Delsarte–Yudin and Cohn–Woo three-point bounds for 23 particles on the sphere S² with the Riesz repulsion 1/r^(3/2)

N = 23 classical particles lie on the unit sphere in ℝ³, and r is the chord between two. The energy E sums 1/r^(3/2) over all 253 pairs, and E₀ is its minimum.

Bounds are rounded outwards (lower ones down, upper ones up). The percentages that pairs and triples leave or close come from the printed bounds, and shares of the slack are rounded so that they add up.

With t = x·y = 1 − r²/2, a pair has f(t) = 1/(2 − 2t)^(3/4). The zonal polynomials of S² are P₁ = t, P₂ = (3t² − 1)/2, P₃ = (5t³ − 3t)/2, P₄ = (35t⁴ − 30t² + 3)/8, P₅ = (63t⁵ − 70t³ + 15t)/8, P₆ = (231t⁶ − 315t⁴ + 105t² − 5)/16, P₇ = (429t⁷ − 693t⁵ + 315t³ − 35t)/16, … By the addition theorem, each structure factor S_k = 1 + (2/23) Σ_pairs P_k(t) is a sum of squares. For h = Σ c_k P_k,
E = 264.5 c₀ − 11.5 h(1) + Σ_pairs (f − h) + 11.5 Σ_(k≥1) c_k S_k,
so E₀ ≥ 264.5 c₀ − 11.5 h(1) if h ≤ f and c₁, c₂, … ≥ 0.

Where should h touch f? The uniform moments are ⟨t^j⟩ = 0, 1/3, 0, 1/5, 0, 1/7, 0, 1/9, … If S₁ to S_m vanished, a particle's 22 partners would have Σ t^j = 23⟨t^j⟩ − 1 = −1, 20/3, −1, 18/5, −1, 16/7, −1, 14/9, … up to j = m. Rule m, the Gauss or Radau quadrature for these sums, puts w partners at each root t of a polynomial. As f's derivatives are nonnegative, its Hermite interpolant there is an h ≤ f. Each has c_k ≥ 0, and proves E₀ ≥ 11.5 Σ w f. The last column is the rule's own 1 + Σ w P_(m+1)(t), which no real configuration can make negative. All entries are calculated from the unrounded t and w.
m | polynomial | t (w) | f(t) | lower bound | S_(m+1)
1 | 22t + 1 | −1/22 (22) | 0.5751 | 145.5 | −9.9
2 | (t + 1)(63t − 17) | −1 (5.46), 0.270 (16.54) | 0.3536, 0.7528 | 165.3 | −10
3 | 57t² + 6t − 17 | −0.601 (10.86), 0.496 (11.14) | 0.4177, 0.9941 | 179.5 | −6.6
4 | (t + 1)(85t² − 22t − 17) | −1 (2.39), −0.336 (11.05), 0.595 (8.57) | 0.3536, 0.4784, 1.171 | 185.88 | −6.3
5 | 70t³ + 15t² − 36t − 3 | −0.794 (5.84), −0.082 (9.48), 0.661 (6.67) | 0.3836, 0.5606, 1.339 | 189.71 | −3.8
6 | (t + 1)(385t³ − 45t² − 165t + 9) | −1 (1.26), −0.627 (6.69), 0.054 (8.25), 0.689 (5.81) | 0.3536, 0.4128, 0.6199, 1.429 | 191.079 | −2.2
7 | 245t⁴ + 140t³ − 150t² − 60t + 9 | −0.899 (2.96), −0.491 (6.21), 0.119 (7.35), 0.699 (5.48) | 0.3676, 0.4408, 0.6540, 1.462 | 191.439 | 1.9
At m = 8, the rule has a root outside (−1, 1). Rule 7 has S₉ = 7.0, S₁₀ = −0.90, S₁₁ = −1.7, S₁₂ = 1.4, S₁₃ = −0.024. Imposing S_k ≥ 0 up to k = 24 gives 191.523.

For an explicit h of degree 7, round the nodes to −0.9, −0.9, −0.5, −0.5, 0.1, 0.1, 0.7, 0.7 (doubled where h is tangent). Calculated unrounded and shown to 5 decimals, f's divided differences are
order 0: 0.36742, 0.36742, 0.43869, 0.43869, 0.6435, 0.6435, 1.46685, 1.46685
order 1: 0.14503, 0.17818, 0.21935, 0.34134, 0.53625, 1.37226, 3.66713
order 2: 0.08286, 0.10292, 0.20332, 0.32484, 1.39336, 3.82478
order 3: 0.05013, 0.10041, 0.20253, 0.89043, 4.05237
order 4: 0.05028, 0.10212, 0.57325, 2.63495
order 5: 0.05184, 0.29446, 1.71809
order 6: 0.15163, 0.88977
order 7: 0.46134
h = 0.36742 + 0.14503(t + 0.9) + 0.08286(t + 0.9)² + 0.05013(t + 0.9)²(t + 0.5) + 0.05028(t + 0.9)²(t + 0.5)² + 0.05184(t + 0.9)²(t + 0.5)²(t − 0.1) + 0.15163(t + 0.9)²(t + 0.5)²(t − 0.1)² + 0.46134(t + 0.9)²(t + 0.5)²(t − 0.1)²(t − 0.7)
= 0.59416 + 0.45294t + 0.38316t² + 0.19237t³ + 0.12486t⁴ + 0.67214t⁵ + 1.02817t⁶ + 0.46134t⁷
= 0.89373 + 1.0102 P₁ + 0.8164 P₂ + 0.5714 P₃ + 0.34901 P₄ + 0.17998 P₅ + 0.07122 P₆ + 0.01721 P₇.
Here f − h = (t + 0.9)²(t + 0.5)²(t − 0.1)²(t − 0.7)² f⁽⁸⁾(ξ)/40320 ≥ 0, h(1) = 3.909 and E₀ ≥ 191.43.

Could real particles follow rule 7? Call its shells A, B, C, D. The polynomials ℓ_a = Σ ℓ_ak P_k that are 1 on shell a and 0 on the others are 0.1028 − 0.4247 P₁ + 0.3287 P₂ − 0.6022 P₃, 0.344 − 0.1754 P₁ + 0.1821 P₂ + 1.3508 P₃, 0.2164 − 0.1949 P₁ − 1.2799 P₂ − 1.1119 P₃, 0.3368 + 0.795 P₁ + 0.7691 P₂ + 0.3633 P₃. Sums of their products would be uniform averages, so a pair in shell c, at t, would carry 23 Σ ℓ_ak ℓ_bk P_k(t)/n_k − ℓ_a(1)δ_bc − ℓ_b(1)δ_ac triangles with the other sides a and b, where n_k = 1, 3, 5, 7 counts harmonics. The table uses the unrounded t and ℓ, and takes each triangle on one of its sides.
ab on c | Gram determinant | count
AA on A | −2.876 | −0.012
AB on A | −1.649 | 0.044
AC on A | −0.437 | −0.094
AD on A | 0.025 | 2.023
BB on A | −0.722 | −0.184
BC on A | 0.042 | 3.02
BD on A | 0.079 | 3.331
CC on A | 0.138 | 4.282
CD on A | −0.46 | 0.141
DD on A | −1.662 | −0.012
BB on B | 0.042 | 1.824
BC on B | 0.562 | 1.928
BD on B | 0.367 | 1.546
CC on B | 0.717 | 1.677
CD on B | 0.175 | 2.304
DD on B | −0.696 | 0.045
CC on C | 0.961 | 1.536
CD on C | 0.503 | 1.67
DD on C | 0.126 | 1.808
DD on D | 0.218 | 2.013
The count is negative for AA on A, AC on A, BB on A and DD on A. The count is positive, although a negative determinant forbids the triangle, for AB on A, CD on A and DD on B.

For three distinct particles x, y, z let u = x·y, v = x·z, p = y·z − uv and q = (1 − u²)(1 − v²). The zonal polynomials of the azimuths about x become Q₀ = 1, Q₁ = p, Q₂ = 2p² − q, Q₃ = 4p³ − 3pq, Q₄ = 8p⁴ − 8p²q + q², Q₅ = 16p⁵ − 20p³q + 5pq², … Averaged over triples, M_k[i, j] = 21⟨u^i v^j Q_k⟩ + ⟨u^(i+j) (1 − u²)^k⟩ is positive semidefinite, by the same addition theorem, and the Gram determinant requires q ≥ p². A semidefinite program adds this up to total degree D, and interval arithmetic verifies its bound.
D | moments | nearest shells t (w) with w > 0.06, uncertified | lower bound | seconds
14 | 146 | …, −0.48 (4.7), −0.09 (0.5), 6×10⁻⁵ (3.5), 0.21 (4), 0.7 (5.3) | 191.525 | 2.0
16 | 203 | …, −0.03 (3.1), 0.17 (4.6), 0.4 (0.3), 0.69 (3.4), 0.72 (1.9) | 191.584 | 11

The best of 1000 numerical descents has, numerically, the point group D3, 5 kinds of site (6 + 6 + 6 + 3 + 2) and the Delaunay coordinations 5 (×12), 6 (×11), with t from −1 to 0.750. Its verified energy gives 191.584 ≤ E₀ ≤ 191.910. Random positions average 357.8, so the correlation energy (the amount that the upper bound saves) is 165.9. Pairs alone leave 0.23% of the correlation energy. Triples close 0.5% of that at D = 14 and 15.8% at D = 16, leaving 0.20%.

At D = 16 the gain over pairs (uncertified) falls to 94% without q ≥ p², 90% without M₀, 17% without M₁, 37% without M₂, 31% without M₃, 89% without M₄ and 84% without M₅. These tests don't cover the other constraints. S₁ to S₁₀ are 0, 0.00051, 0, 0.00048, 0, 0.0058, 0, 2.9, 4.6, 0 in the relaxed optimum (where 0 means under 10⁻⁴) and 0, 0.00092, 0.0024, 0.0095, 0.0048, 0.029, 0.21, 3.1, 3.3, 0.66 in the trial. On the trial, the certificate's slack comes from penalized triangles (61%), M₁ (8%), the S_k (7%), M₀ (6%) and smaller terms (18%). No pair's slack can exceed the gap, so interval bounds on it show that a ground state has every r ≥ 0.38.